Rydberg blockade on a king's graph with vacancies (32 atoms), at detuning Δ = 1

32 atoms sit on a square grid of spacing 1 (dots are empty):
  1  2  3  4  5  6
  7  .  8  9 10 11
 12 13 14 15  . 16
 17 18 19 20 21 22
 23 24 25 26 27 28
 29 30 31  . 32  .
A radius of 1.6 blockades 86 pairs. No such pair may be doubly excited. In units of half the Rabi frequency, H = −Σ σˣᵢ − Δk on the allowed configurations, where k counts excited atoms and Δ = 1. Bound the lowest energy E₀.

Bounds, including those on Hψ/ψ, ⟨k⟩ and the cliques' levels, are rounded outwards (lower ones down, upper ones up). Widths come from the printed bounds.

Keeping the blockade only inside the cliques {1,2,7}, {3,4,8,9}, {5,6,10,11}, {12,13,17,18}, {14,15,19,20}, {16,21,22}, {23,24,29,30}, {25,26,31}, {27,28,32} enlarges the space, which can only lower the energy. Each clique is then a superatom whose drive grows as √size, with lowest level −(1 + √(1 + 4×4))/2 > −2.562 and −(1 + √(1 + 4×3))/2 > −2.303, so E₀ ≥ −5×2.562 − 4×2.303 = −22.022.

Off-diagonal elements are ≤ 0, so E₀ ≥ min Hψ/ψ for any ψ > 0 (Barta). The N(k) configurations with k excitations leave at most F(k) atoms free to be excited. Take ψ = 0.65ᵏ. Then Hψ/ψ (last column) is lowest for an excited set that leaves the most free:
k | N | such a set | its free atoms | F | −k/0.65 − k − 0.65F ≥
0 | 1 | {} | {1…32} | 32 | −20.8
1 | 32 | {1} | {3,4,5,6,8…32} | 29 | −21.39
2 | 410 | {1,3} | {5,6,10…32} | 25 | −21.33
3 | 2736 | {1,6,16} | {3,4,8,9,12,13,14,15,17,18,19,20,23…32} | 22 | −21.92
4 | 10,367 | {1,6,16,28} | {3,4,8,9,12,13,14,15,17,18,19,20,23,24,25,26,29,30,31} | 19 | −22.51
5 | 22,873 | {1,22,29,31,32} | {3,4,5,6,8…15,17,18,19,20} | 16 | −23.1
6 | 29,111 | {1,3,22,29,31,32} | {5,6,10…15,17,18,19,20} | 12 | −23.04
7 | 20,497 | {1,3,5,15,16,26,28} | {12,13,17,18,23,24,29,30} | 8 | −22.97
8 | 7242 | {1,3,5,12,14,16,26,28} | {23,24,29,30} | 4 | −22.91
9 | 985 | {1,3,5,12,14,16,23,25,27} | {} | 0 | −22.85
So this ψ gives E₀ ≥ −23.10. From above, ψ = 0.75ᵏ weights the rows by N×0.5625ᵏ ≈ 1, 18, 130, 487, 1038, 1288, 922, 365, 72.6, 5.55. The unrounded weights give ⟨k⟩ ≥ 4.864, so E₀ ≤ −(1 + 2/0.75)⟨k⟩ ≤ −17.83.

Now let ψ be any function of k. Barta gives E₀ ≥ −22.87 if every ratio r(k) = ψ(k+1)/ψ(k) has F(k)r(k) ≤ 22.87 − k − k/r(k−1). Rounding each down:
  r(0) = 22.87/32 → 0.714
  r(1) = (22.87 − 1 − 1/0.714)/29 → 0.705
  r(2) = (22.87 − 2 − 2/0.705)/25 → 0.721
  r(3) = (22.87 − 3 − 3/0.721)/22 → 0.714
  r(4) = (22.87 − 4 − 4/0.714)/19 → 0.698
  r(5) = (22.87 − 5 − 5/0.698)/16 → 0.669
  r(6) = (22.87 − 6 − 6/0.669)/12 → 0.658
  r(7) = (22.87 − 7 − 7/0.658)/8 → 0.653
  r(8) = (22.87 − 8 − 8/0.653)/4 → 0.654
and finally 22.87 − 9 − 9/0.654 ≈ 0.11 ≥ 0. This is a tridiagonal eigenproblem with squared off-diagonals (k+1)F(k) = 32, 58, 75, 88, 95, 96, 84, 64, 36. Rayleigh's upper bound replaces F(k) by its mean (k+1)N(k+1)/N(k), giving 32, 2²×410/32 ≈ 51.3, 3²×2736/410 ≈ 60.1, 4²×10367/2736 ≈ 60.6, 5²×22873/10367 ≈ 55.2, 6²×29111/22873 ≈ 45.8, 7²×20497/29111 ≈ 34.5, 8²×7242/20497 ≈ 22.6, 9²×985/7242 ≈ 11.0.

Barta's and Rayleigh's bounds, each optimized separately, with parameters counted after symmetry and widths relative to the 9.7867 that driving provably gains below −9:
  ψ(k), from the two tridiagonal eigenvalues (9 parameters): [−22.8634, −17.9015], 51%
  a factor per excited atom (32 parameters, 2 s): [−21.9087, −18.6349], 33%
  × a function of k (40 parameters, 3 s): [−21.3343, −18.6473], 27%
  × a factor per free atom (69 parameters, 13 s): [−19.5346, −18.7682], 7.8%
  eigenvector (all 94,254 configurations, 0.7 s): [−18.7868, −18.7867]

Elsewhere ψ(k) gives [−6.81, −6.18] at Δ = −4, [−17.60, −13.84] at Δ = 0, [−29.06, −23.56] at Δ = 2 and [−181.79, −180.55] at Δ = 20. For large Δ the ends approach −9Δ − 36/Δ and −9Δ − 11.0/Δ.